Lowest energy at 3/2 flux quanta per cell in a hexagonal lattice with plane group p31m

A spinless charge in the infinite plane has H = (−i∇ − A)² + V, with

V = −0.05 C₁ − 0.05 C₂ − 0.05 C₃
C₁ = cos x + cos y + cos(x − y)
C₂ = cos(2x − y) + cos(x − 2y) + cos(x + y)
C₃ = sin(2x − y) − sin(x − 2y) − sin(x + y)

The coordinates are the phases bᵢ·r of the cell's reciprocal basis, so ∇² = ∂x² + ∂x∂y + ∂y², with energies in units of ħ²b₁²/2m. Reciprocal vectors G = (h, j) have integer entries, and |G|² = h² + hj + j². Lengths are in units of 1/b₁. The field B = curl A is uniform, and B times the cell's area is 2π × 3/2. Bound the bottom E₀ of the spectrum.

Bounds are rounded outwards (lower ones down, upper ones up) unless marked ≈, and the factors exp(−X/2) and √(1 − exp(−X)) below are rounded up. Percentages come from the printed numbers.

The cell's area is 4π²/√0.75, so B ≈ 0.20674834, and without V the Landau levels are (2n + 1)B. Term by term V ≥ −(0.05×3 + 0.05×3 + 0.05×3) = −0.45, and subdividing the cell proves V ≥ v = −0.301. Hence E₀ ≥ B + v ≥ −0.0943. By the diamagnetic inequality, E₀ is also at least its value with no field, which plane waves put above −0.0068. To mix the two, let K = (−i∇ − A)² ≥ B and write H = 0.8K + (0.2K + V). The bracket is at least the bottom of −0.2∇² + V, which plane waves put above −0.0450. So E₀ ≥ 0.8B − 0.0450 ≥ 0.1203, better than either.

Let P project on the lowest Landau level. It turns a wave exp(iG·r) into exp(−X/2) times a unitary, with X = |G|²/2B. These are the waves of V and V²:

wave | G² | sum of coefficients' sizes ≤ | X | exp(−X/2) ≤
C₁ | 1 | 3 | 2.418 | 0.299
C₂ | 3 | 3 | 7.255 | 0.027
C₃ | 3 | 3 | 7.255 | 0.027
C₄ = cos 2x + cos 2y + cos(2x − 2y) | 4 | 3 | 9.67 | 0.008
C₅ = cos(3x − 2y) + cos(3x − y) + cos(2x − 3y) + cos(2x + y) + cos(x − 3y) + cos(x + 2y) | 7 | 6 | 16.9 | 0.001
C₆ = sin(3x − 2y) + sin(3x − y) − sin(2x − 3y) − sin(2x + y) − sin(x − 3y) − sin(x + 2y) | 7 | 6 | 16.9 | 0.001
C₇ = cos 3x + cos 3y + cos(3x − 3y) | 9 | 3 | 21.8 | 0.001
C₉ = sin(4x − 2y) − sin(2x − 4y) − sin(2x + 2y) | 12 | 3 | 29.0 | 0.001

So ‖PVP‖ ≤ 0.15×0.299 + 0.15×0.027 + 0.15×0.027 = 0.05295. Each wave leaks out of the level with amplitude √(1 − exp(−X)), so the squared coupling to higher levels is at most (0.15×0.955 + 0.15×1 + 0.15×1)² ≤ 0.1965. It's also at most ‖PV²P‖, and
V² = 0.01125 + 0.0075 C₁ + 0.0025 C₂ − 0.005 C₃ + 0.00625 C₄ + 0.0025 C₅ + 0.0025 C₆ + 0.005 C₇ + 0.0025 C₉
makes that at most 0.01125 + 0.0225×0.299 + 0.0075×0.027 + 0.015×0.027 + 0.01875×0.008 + 0.015×0.001 + 0.015×0.001 + 0.015×0.001 + 0.0075×0.001 ≤ 0.0188. The two blocks of H are at least B − 0.05295 ≥ 0.15379 and 3B + v ≥ 0.31924. The 2×2 matrix with that diagonal and squared coupling 0.0188 gives E₀ ≥ 0.0763, which is no improvement. From above, the level's Gaussian state damps each wave by exp(−X). Centred at (0, 0)π, where C₁ ≈ 3.000, C₂ ≈ 3.000 and C₃ ≈ 0, it gives E₀ ≤ 0.1933.

The unitaries for (1, 0) and (0, 1) commute up to exp(±2πi × 2/3), so they reduce to 3×3 clock and shift matrices, times phases exp(iθ₁) and exp(iθ₂). Now let P keep N levels. At each θ, Ritz's method gives an upper bound. Any E < (2N + 1)B + v is a lower one if no eigenvalue falls below it on subtracting [PV²P − (PVP)²]/[(2N + 1)B + v − E] (Schur). The best state's energy is stationary in θ, so a grid of half-spacing δ misses it by at most ½Σ|V(G)|(|h| + |j|)²δ² ≈ 0.928δ², an allowance that the lower bounds include.

N | (2N + 1)B + v | E₀ ≥ | E₀ ≤ | width/(B − E₀) | allowance for θ | time
1 | 0.32 | 0.1161 | 0.1861 | 231% | 0.00035 | 0.8 s
2 | 0.73 | 0.1610 | 0.1861 | 83% | 0.00035 | 1.5 s
4 | 1.56 | 0.1734 | 0.1789 | 18% | 3.9×10⁻⁵ | 3.1 s
8 | 3.21 | 0.1761 | 0.1774 | 4.3% | 4.3×10⁻⁶ | 4.8 s
20 | 8.18 | 0.1764555 | 0.1764608 | 0.017% | 4.3×10⁻⁶ | 15 s

So 0.1764555 ≤ E₀ ≤ 0.1764608, and the lattice lowers the energy by between 0.0302875 and 0.0302929. The lowest level's upper bound alone finds 68% of the proved 0.0302875. At other fields:

flux quanta | B | E₀ | B − E₀
0 | 0 | [−0.0068, −0.0067] | [0.0067, 0.0068]
1 | 0.13783 | [0.1143, 0.1175] | [0.0203, 0.0236]
3/2 | 0.20674834 | [0.1764555, 0.1764608] | [0.0302875, 0.0302929]
4 | 0.55133 | [0.4668, 0.4670] | [0.0843, 0.0846]